Is Seidl's plan optimal for three electrons with a softened Coulomb repulsion?

On a continuous line, the unit cells from x = 0 to 9 have constant densities ρ = A 0.6, B 0.9, C 0.6, D 0.3, E 0.2, F 0.1, G 0.1, H 0.1, J 0.1. Pairs at distance d repel with w = 1/√(d² + 16). V is the least mean repulsion of any plan, a joint distribution of the 3 positions with density ρ.

Bounds on V are rounded outwards (lower ones down, upper ones up), and percentages come from the printed numbers. Numbers after “at least” are rounded down, and those after “within” up, as is the constant κ.

With ∫xρ = 7.9 and ∫x²ρ = 34.00, the mean d² of a pair is at most (34.00 − 62.41/3) ≈ 13.2, which would need a fixed centre of mass. As w is falling and convex in d², V ≥ 0.555.

The running totals of ρ are 0.6, 1.5, 2.1, 2.4, 2.6, 2.7, 2.8, 2.9, 3. Seidl's plan puts particles where they reach t, t + 1 and t + 2, for t uniform in (0, 1), moving linearly through
t | positions | repulsion, at the unrounded positions
0 | 0, 1.44, 2.83 | 0.675
0.1 | 0.17, 1.56, 3 | 0.675
0.4 | 0.67, 1.89, 4 | 0.652
0.5 | 0.83, 2, 4.5 | 0.636
0.6 | 1, 2.17, 5 | 0.621
0.7 | 1.11, 2.33, 6 | 0.582
0.8 | 1.22, 2.5, 7 | 0.547
0.9 | 1.33, 2.67, 8 | 0.516
1 | 1.44, 2.83, 9 | 0.489
Integrating over t gives V ≤ 0.6137803. The plan would be optimal if w were convex in d, but w is concave below d ≈ 2.83. The tangent at d = 5.09 stays under w down to 0, and using it on that stretch makes w convex and gives V ≥ 0.5912395. The two differ because neighbours come within 1.17.

A plan on cell centres becomes a continuous one, with the same distances, when all particles slide together across their cells. This one gives V ≤ 0.6131:
probability | cells | d | repulsion, rounded
0.1 | ABE | 1, 4, 3 | 0.2425 + 0.1768 + 0.2000 = 0.6193
0.1 | ACC | 2, 2, 0 | 0.2236 + 0.2236 + 0.2500 = 0.6972
0.3 | ACD | 2, 3, 1 | 0.2236 + 0.2000 + 0.2425 = 0.6661
0.1 | ACE | 2, 4, 2 | 0.2236 + 0.1768 + 0.2236 = 0.6240
0.1 | BBF | 0, 4, 4 | 0.2500 + 0.1768 + 0.1768 = 0.6036
0.1 | BBG | 0, 5, 5 | 0.2500 + 0.1562 + 0.1562 = 0.5624
0.1 | BBH | 0, 6, 6 | 0.2500 + 0.1387 + 0.1387 = 0.5274
0.1 | BBJ | 0, 7, 7 | 0.2500 + 0.1240 + 0.1240 = 0.4980

For a lower bound, take any plan and round each coordinate up or down at random, independently and without bias, to a mesh of spacing h. That adds a variance of h²/6 on average, so if w″ ≤ κ the repulsion rises by at most κh²/6 for each pair, or κh²/2 in all. Here w″ peaks at d² = 24, and κ = 0.00317 suffices. Whatever the plan, each cell's weight goes equally to its ends, giving node occupations m. So for any potential u on the nodes, the rounded plan costs at least the mesh bound, Σmu + min(repulsion − Σu), minimized over all their configurations. For h = 1, with an optimal u rounded:
x = 0, 1, 2, 3, 4, 5, 6, 7, 8, 9: m = 0.3, 0.75, 0.75, 0.45, 0.25, 0.15, 0.1, 0.1, 0.1, 0.05; u = 0.1878, 0.2299, 0.2461, 0.2299, 0.1878, 0.1409, 0.0971, 0.059, 0.0269, 0
Rounded down, Σmu is 0.60318 and the minimum is 0.00229, with particles at 0, 2 and 4.

Finer meshes, with upper bounds from sliding plans across cells of side h (the best of which stands for V in gap/V), give
h | nodes | mesh bound | κh²/2, rounded up | V ≥ | V ≤ | gap/V | time
1 | 10 | 0.6054 | 0.0016 | 0.6038 | 0.6131 | 1.5% | 0.01 s
1/2 | 19 | 0.60846 | 0.00040 | 0.60806 | 0.61023 | 0.36% | 0.01 s
1/4 | 37 | 0.60911 | 0.00010 | 0.60901 | 0.60958 | 0.094% | 0.02 s
1/8 | 73 | 0.609281 | 0.000025 | 0.609256 | 0.609397 | 0.023% | 0.07 s
1/16 | 145 | 0.609327 | 0.000007 | 0.609320 | 0.609356 | 0.0059% | 0.3 s
1/32 | 289 | 0.6093380 | 0.0000016 | 0.6093364 | 0.6093452 | 0.0014% | 2 s

In the finest mesh plan, particles can coincide, and the centre of mass has variance 0.44, against 0.77 in Seidl's. A particle's mean distance to its nearest neighbour, by its cell, is (uncertified)
cell | A | B | C | D | E | F | G | H | J
Seidl's plan | 1.28 | 1.29 | 1.28 | 1.78 | 2.49 | 3.25 | 4.08 | 4.92 | 5.75
mesh plan | 1.75 | 0.61 | 0.74 | 1.11 | 2.71 | 3.90 | 4.97 | 5.60 | 6.35

The best of these bounds are 0.6093364 ≤ V ≤ 0.6093452, so Seidl's plan is too high by at least 0.72%. Changing the range in w = 1/√(d² + s), and taking the better of the mesh h = 1/16 and the bounds from Seidl's plan:
s | V ≥ | V ≤ | Seidl's plan | which is
1 | 1.23599 | 1.23631 | 1.23631 | within 0.026%, but not proved optimal
6.25 | 0.83434 | 0.83444 | 0.83684 | too high by at least 0.28%
42.25 | 0.41572 | 0.41574 | 0.41847 | too high by at least 0.65%
144 | 0.240573 | 0.240577 | 0.241593 | too high by at least 0.42%